Ground state of 20 particles with the Riesz repulsion 1/r⁶ in a 3D harmonic trap

20 identical classical particles move in 3 dimensions, each with the energy U = ρ²/2 at distance ρ from the centre. Each of the 190 pairs adds v = 1/r⁶, with r the straight-line distance. Enclose the lowest energy E₀ over all configurations.

Bounds are rounded outwards (lower ones down, upper ones up). Gaps come from the printed bounds.

The tangent in r² at r = 1.82 gives v ≥ 0.11006 − 0.024921r² (rounded outwards). As Σ_pairs r² ≤ 20 Σρ², each particle is left with U − 0.49842ρ² ≥ 0, and E₀ ≥ 20.9.

The best of 600 numerical descents (point group Cs), with its particles grouped by ρ, and with distances and energies from the unrounded positions:
particles | ρ | nearest r | ΣU | Σv within
2 | 0.58 to 0.6 | 1.175 | 0.345 | 0.381
18 | 1.45 to 1.87 | 1.3 to 1.38 | 25.201 | 5.674
Pairs between rows add 2.461. The total, verified and rounded up, gives E₀ ≤ 34.07.

Let K(x, x′) = Σ_m K_m(ρ, ρ′) P_m(cos γ), with Legendre polynomials of the angle γ at the centre. If each K_m is a positive semidefinite form in a few functions of ρ, then Σ_ij K, with i = j included, is a sum of squares. Subtracting it and sharing the one-body terms among the pairs gives E₀ ≥ 190 min [v − 2K(x, x′) + W(x) + W(x′)] with W = [U − K(x, x)]/19. With functions adapted to the trial configuration above, a semidefinite program picks K at sampled positions, and the minimum is then bounded rigorously on small cells, and far out by the growth of U. Its dual, the relaxed optimum, is a pair distribution that no configuration need have. The table gives its (uncertified) particle count and mean ρ in zones cut midway between the rows above. Gaps are relative to 20a|v′(a)| = 19.0, with a = 1.36 the median nearest distance.
functions for m = 0, 1, … | relaxed optimum | lower bound | gap | seconds
3 1 1 1 | 4.91 at 0.9, 15.09 at 1.34 | 23.1 | 58% | 6.3
4 2 2 1 1 | 3 at 0.52, 17 at 1.56 | 29.75 | 23% | 6.9
4 3 2 2 1 1 1 | 2.27 at 0.56, 17.73 at 1.59 | 31.77 | 12% | 8.8
5 4 3 3 2 2 2 1 1 | 1.88 at 0.55, 18.12 at 1.64 | 33.48 | 3.1% | 7.9
6 5 4 3 3 3 2 2 1 1 1 0 1 | 1.98 at 0.6, 18.02 at 1.65 | 33.64 | 2.3% | 8.9

Of the best kernel's gap of 0.43 (with shares from unrounded values), 14% is the trial's Σ_ij K, led by m = 4 (3%). Passing from sampled positions to whole cells loses 16%, and the rest is pairs above the minimum.

The number n of particles with ρ < 1 is 2 in the trial and 1.98 in the best kernel's relaxed optimum. Once n is fixed, pairs with two, one or no particles there can have separate minima. For n = 2 a new kernel gives 1 × 0.1704471 + 36 × 0.177439 + 153 × 0.1772665 ≥ 33.68. One more kernel is made for n = 0 to 1 together and one for n = 3 to 20 together (29 s in all), and each n takes the best bound from any kernel, the earlier ones included:
n | E, at least
0 | 33.84
1 | 33.71
2 | 33.68
3 | 33.71
4 | 33.78
5 | 33.87
6 | 33.97
7 to 20 | 34.08
Bounds above 34.07 rule out all but n = 0 to 6 for a ground state. In all, 33.68 ≤ E₀ ≤ 34.07, a gap of 2.1% against the tangent's 69%.